Band minimum with Raman-type spin–orbit coupling, in a hexagonal lattice with plane group p31m

A spin-½ particle in the infinite plane has H = p² + 1.5 p₁σy + 0.6 σz + V, where p₁ and p₂ are the components of −i∇ along ∇x and across it (on the side of ∇y), and

V = −0.5 C₁ − 0.3 C₂
C₁ = cos(3x − 2y) + cos(3x − y) + cos(2x − 3y) + cos(2x + y) + cos(x − 3y) + cos(x + 2y)
C₂ = sin(3x − 2y) + sin(3x − y) − sin(2x − 3y) − sin(2x + y) − sin(x − 3y) − sin(x + 2y)

The coordinates are the phases bᵢ·r of the cell's reciprocal basis, so ∇² = ∂x² + ∂x∂y + ∂y², with energies in units of ħ²b₁²/2m. Reciprocal vectors G = (h, j) have integer entries, and |G|² = h² + hj + j². Bound its least energy E₁ over all Bloch vectors. Γ is the point k = 0.

Bounds are rounded outwards (lower ones down, upper ones up), and squared distances are rounded up. Percentages come from the printed numbers.

Term by term V ≥ −(0.5×6 + 0.3×6) = −4.8, and subdividing the cell proves V ≥ v = −3.01. First bound E₀, the least energy of p² + V, whose eigenfunction is positive and so fully symmetric.

function | t = p² | mean square
f₁ = 1 | 0 | 1
f₂ = cos(3x − 2y) + cos(3x − y) + cos(2x − 3y) + cos(2x + y) + cos(x − 3y) + cos(x + 2y) | 7 | 3
f₃ = sin(3x − 2y) + sin(3x − y) − sin(2x − 3y) − sin(2x + y) − sin(x − 3y) − sin(x + 2y) | 7 | 3

C₁f₁ = f₂
C₂f₁ = f₃
Vf₁ = −0.5 f₂ − 0.3 f₃

So f₁ has energy θ = 0, and squared couplings (after normalization) w₂ = 0.5²×3 = 0.75 and w₃ = 0.3²×3 = 0.27. Orthogonal to f₁, p² + V ≥ t + v ≥ 1 − 3.01 = −2.01. By the Schur complement, any E below −2.01 with Σ w/(t + v − E) ≤ θ − E is a lower bound. At E = −2.011 the sum is 1.02/6.001 ≤ 0.1700, and θ − E = 2.011, so E₀ ≥ −2.011. V averages −0.5 in f₂, so f₁ + u f₂ has energy (−3 u + 19.5 u²)/(1 + 3 u²), and u = 0.076 gives E₀ ≤ −0.113. More functions give −0.1500 ≤ E₀ ≤ −0.1499.

Without V the least energy is min [p² − √(2.25 p² + 0.36)] = −0.7225, so E₁ ≥ −3.733. Multiplying the minimizing spinor plane wave by that eigenfunction gives E₁ ≤ E₀ − 0.7225 ≤ −0.872. Completing squares, H = (p₁ + 0.75σy)² + p₂² − 0.5625 + 0.6σz + V. A gauge field, even a matrix one, can't bring the kinetic energy below that of the spinor's modulus, so this diamagnetic inequality gives E₁ ≥ E₀ − 0.5625 − 0.6 ≥ −1.313. Or give a share s of p² to the spin terms and the rest to V, and add the two parts' least energies. These rows include the best of s = 0.1, 0.2, …, 0.9:

s | spin part ≥ | lattice part ≥ | E₁ ≥
0.3 | −1.923 | −0.226 | −2.149
0.5 | −1.205 | −0.374 | −1.579
0.7 | −0.916 | −0.805 | −1.721

V's symmetries that keep the two axes, with the spin turned to match and time reversed for each reflection, leave 1/2 of the zone, a polygon with corners M = (1/2, 0), M′ = (−1/2, 0), K = (1/3, 1/3), K′ = (−1/3, 2/3) and K′′ = (−2/3, 1/3). Keep 374 spinor waves, and use H ≥ p² − 1.5 |p| − 3.61 on the rest, with |p| ≥ |G| − max |k|, in a Schur complement at energy 0.4, to get a lower matrix. Cut the domain into cells, and let μ be the lower matrix's least eigenvalue at k, which is at most the lowest band there. For any point c, μ − |k − c|² is concave in k, so its least value at the corners bounds the whole cell. With rounded entries, eight triangles give E₁ ≥ −0.931:

corners | μ there | c | squared distance to c | least difference
(−1/12, 1/6), M′, K′′ | −0.811, −0.898, −0.827 | (−0.36, 0.06) | 0.118, 0.032, 0.085 | −0.930
(−1/12, 1/6), K′, K′′ | −0.811, −0.827, −0.827 | (−0.44, 0.44) | 0.105, 0.087, 0.087 | −0.916
(0, 0), M′, (−1/12, 1/6) | −0.827, −0.898, −0.811 | (−0.33, 0.02) | 0.103, 0.033, 0.119 | −0.931
(1/12, 1/3), K′, (−1/12, 1/6) | −0.813, −0.827, −0.811 | (−0.18, 0.44) | 0.053, 0.041, 0.058 | −0.869
(1/12, 1/3), K, K′ | −0.813, −0.827, −0.827 | (0, 0.5) | 0.021, 0.084, 0.084 | −0.911
M, (0, 0), (−1/12, 1/6) | −0.898, −0.827, −0.811 | (0.31, 0.02) | 0.033, 0.103, 0.119 | −0.931
M, (1/12, 1/3), (−1/12, 1/6) | −0.898, −0.813, −0.811 | (0.3, 0.06) | 0.032, 0.063, 0.118 | −0.930
M, K, (1/12, 1/3) | −0.898, −0.827, −0.813 | (0.41, 0.07) | 0.007, 0.056, 0.091 | −0.905

Ritz's value at (−15/32, 0), found by the bisection below, gives E₁ ≤ −0.897189. The slack is the distance to the best upper bound, as a share of E₀ − E₁ ≈ 0.747. Now bisect the worst cell repeatedly, each half keeping its parent's bound if that is better. Here the corner values and distances aren't rounded.

method | E₁ ≥ | slack | time
diamagnetic | −1.313 | 56% | –
sharing, s = 0.5 | −1.579 | 91% | –
three triangles | −1.148 | 34% | 0.5 s
eight triangles | −0.930 | 4.4% | 1.9 s
30 triangles | −0.9003 | 0.42% | 7.7 s
120 triangles | −0.897208 | 0.0025% | 32 s

So −0.897208 ≤ E₁ ≤ −0.897189. At Γ the band is at least −0.827, so the minimum isn't there. The spin terms gain between 1.03 and 1.04 times what they do without V. At other couplings:

spin–orbit terms times | E₀ − E₁ | without V | a near-best k
0.5 | [0.606, 0.607] | 0.600 | (0, 0)
1 | [0.747, 0.748] | 0.723 | (−0.47, 0)
1.5 | [1.352, 1.353] | 1.337 | (−0.06, 0)